²⁹Si in the p1/2–s1/2–d5/2 shell model with a Gaussian force, spin 11/2

²⁹Si is modelled as eight protons and nine neutrons outside an inert ¹²C core, in the finite basis of the orbits 0p1/2, 1s1/2 and 0d5/2 at ε = 0, 3.1 and 3.9 MeV. They interact only through the force v exp(−r₁₂²/b²), for oscillator orbitals of length b, with v = −30, −30, 6 and 6 MeV in triplet-even, singlet-even, triplet-odd and singlet-odd states. Bound E, the lowest of the 3 levels with spin I = 11/2 and either parity.

After allowing for any numerical error, bounds are rounded outwards (lower ones down, upper ones up). Gaps come from the printed numbers.

Diagonal elements of the interaction V, in MeV:
p1/2–p1/2, J = 0, 1: −1.45, −2.48
p1/2–s1/2, J = 0, 1: −2.89, −1.78 (T = 0) and 0.42, −0.68 (T = 1)
p1/2–d5/2, J = 2, 3: −2.47, −2.10 (T = 0) and 0.25, −1.35 (T = 1)
s1/2–s1/2, J = 0, 1: −2.44, −2.44
s1/2–d5/2, J = 2, 3: −0.76, −2.32 (T = 0) and −1.28, 0.28 (T = 1)
d5/2–d5/2, J = 0…5: −2.31, −1.21, −0.68, −1.12, −0.30, −2.35
Between J = 0 pairs in p1/2, s1/2, d5/2, V ≈ [−1.45, −0.39, −1.75; −0.39, −2.44, −0.80; −1.75, −0.80, −2.31].

Average over all determinants of protons (p1/2)² (s1/2)² (d5/2)⁴, neutrons (p1/2)² (s1/2)² (d5/2)⁵. Pair counts times means of the unrounded V, isospin 0 then 1, are 3·(−2.4805) + 3·(−1.4541) for p1/2–p1/2, 4·(−2.0599) + 12·(−0.4063) for p1/2–s1/2, 9·(−2.2524) + 27·(−0.6843) for p1/2–d5/2, 3·(−2.4413) + 3·(−2.4413) for s1/2–s1/2, 9·(−1.6679) + 27·(−0.3706) for s1/2–d5/2 and (35/3)·(−1.7791) + (73/3)·(−0.5611) for d5/2–d5/2. With Σε = 47.5, this centroid, taken without regard to spin, is −90.24.

H is the sum over 136 pairs of V + (ε₁ + ε₂)/16, whose lowest eigenvalues, with their (J, T), are at least −3.822 (0⁺, 1), −3.083 (1⁺, 0), −2.694 (0⁻, 0), −2.301 (3⁺, 0) and −2.229 (2⁻, 0). So E ≥ 136·(−3.822) ≥ −519.80. By Sasaki's bound one pair state holds at most (17 − 1)/2 = 8 pairs, so filling the multiplets gives E ≥ 24·(−3.822) + 24·(−3.083) + 8·(−2.694) + 56·(−2.301) + 24·(−2.229) ≥ −369.63.

Minimizing ⟨H⟩ over two-body density matrices that obey necessary conditions gives a lower bound. Coupled to good angular momentum, the matrix has 30 entries, with ⟨I²⟩ = 143/4 (which fixes the spin only on average) and ⟨T²⟩ ≥ 3/4. D, Q and G require ⟨O†O⟩ ≥ 0 for O = aa, a†a† and a†a, and T1 and T2 require ⟨O†O + OO†⟩ ≥ 0 for a†a†a† and a†a†a, in blocks labelled by the rank, parity and isospin of O. Where a row's optimum clearly violates a block not yet imposed, one is named.
conditions | blocks, largest size | E ≥ | gap | violated eigenvalue | time
D | 16, 3 | −424.91 | 8082% | G(1⁺, 0): −18 | 20 ms
DQ | 32, 3 | −92.94 | 63% | G(1⁺, 0): −0.035 | 40 ms
DG | 36, 3 | −97.02 | 162% | Q(3⁺, 0): −0.19 | 40 ms
DQG | 52, 3 | −92.68 | 57% | T2(3/2⁺, 3/2): −0.016 | 40 ms
+T1 | 75, 8 | −92.68 | 57% | T2(3/2⁺, 3/2): −0.016 | 50 ms
+T2 | 102, 24 | −92.54 | 53% | – | 0.2 s
From above, diagonalization in the better parity sector (3 states, 40 ms) gives −90.33. So −92.54 ≤ E ≤ −90.33 MeV, with the lower bound from the +T2 row, whose own certificate isn't printed. Gaps to that upper bound are shares of 4.14 MeV, the depth of V's lowest eigenvalue.

In the trial state, the DQG certificate's squares make up its gap of 2.35 MeV (Q 96%, G 4%). Of its 20 G blocks, these matter most. Listed, from unrounded values, are the lowest eigenvalue at the DQ optimum, the MeV lost if the block is dropped, its squares' value in the trial state, and the main transitions in its leading square.
block | eigenvalue | loss | value | transitions
(1⁺, 0) | −0.04 | 0.13 | 0.07 | 97% p1/2→p1/2
(1⁻, 0) | −0.01 | 0.0086 | 0.02 | 80% s1/2→p1/2, 20% p1/2→s1/2

The orbits' occupations (uncertified), and the number of pairs in the fullest J = 0 isotriplet:
optimum | p1/2 | s1/2 | d5/2 | pairs
DQ | 3.97 | 3.86 | 9.17 | 3.10
DQG | 3.98 | 3.94 | 9.08 | 3.00
+T1 | 3.98 | 3.94 | 9.08 | 3.00
+T2 | 3.99 | 3.96 | 9.06 | 3.00
diagonalization | 4.00 | 3.96 | 9.04 | 3.00

With ⟨H⟩ ≤ −90.33 added, the last rung proves that the lowest state has, on average, 3.65 to 4.00 nucleons in p1/2, 3.12 to 4.00 in s1/2 and 8.99 to 9.88 in d5/2.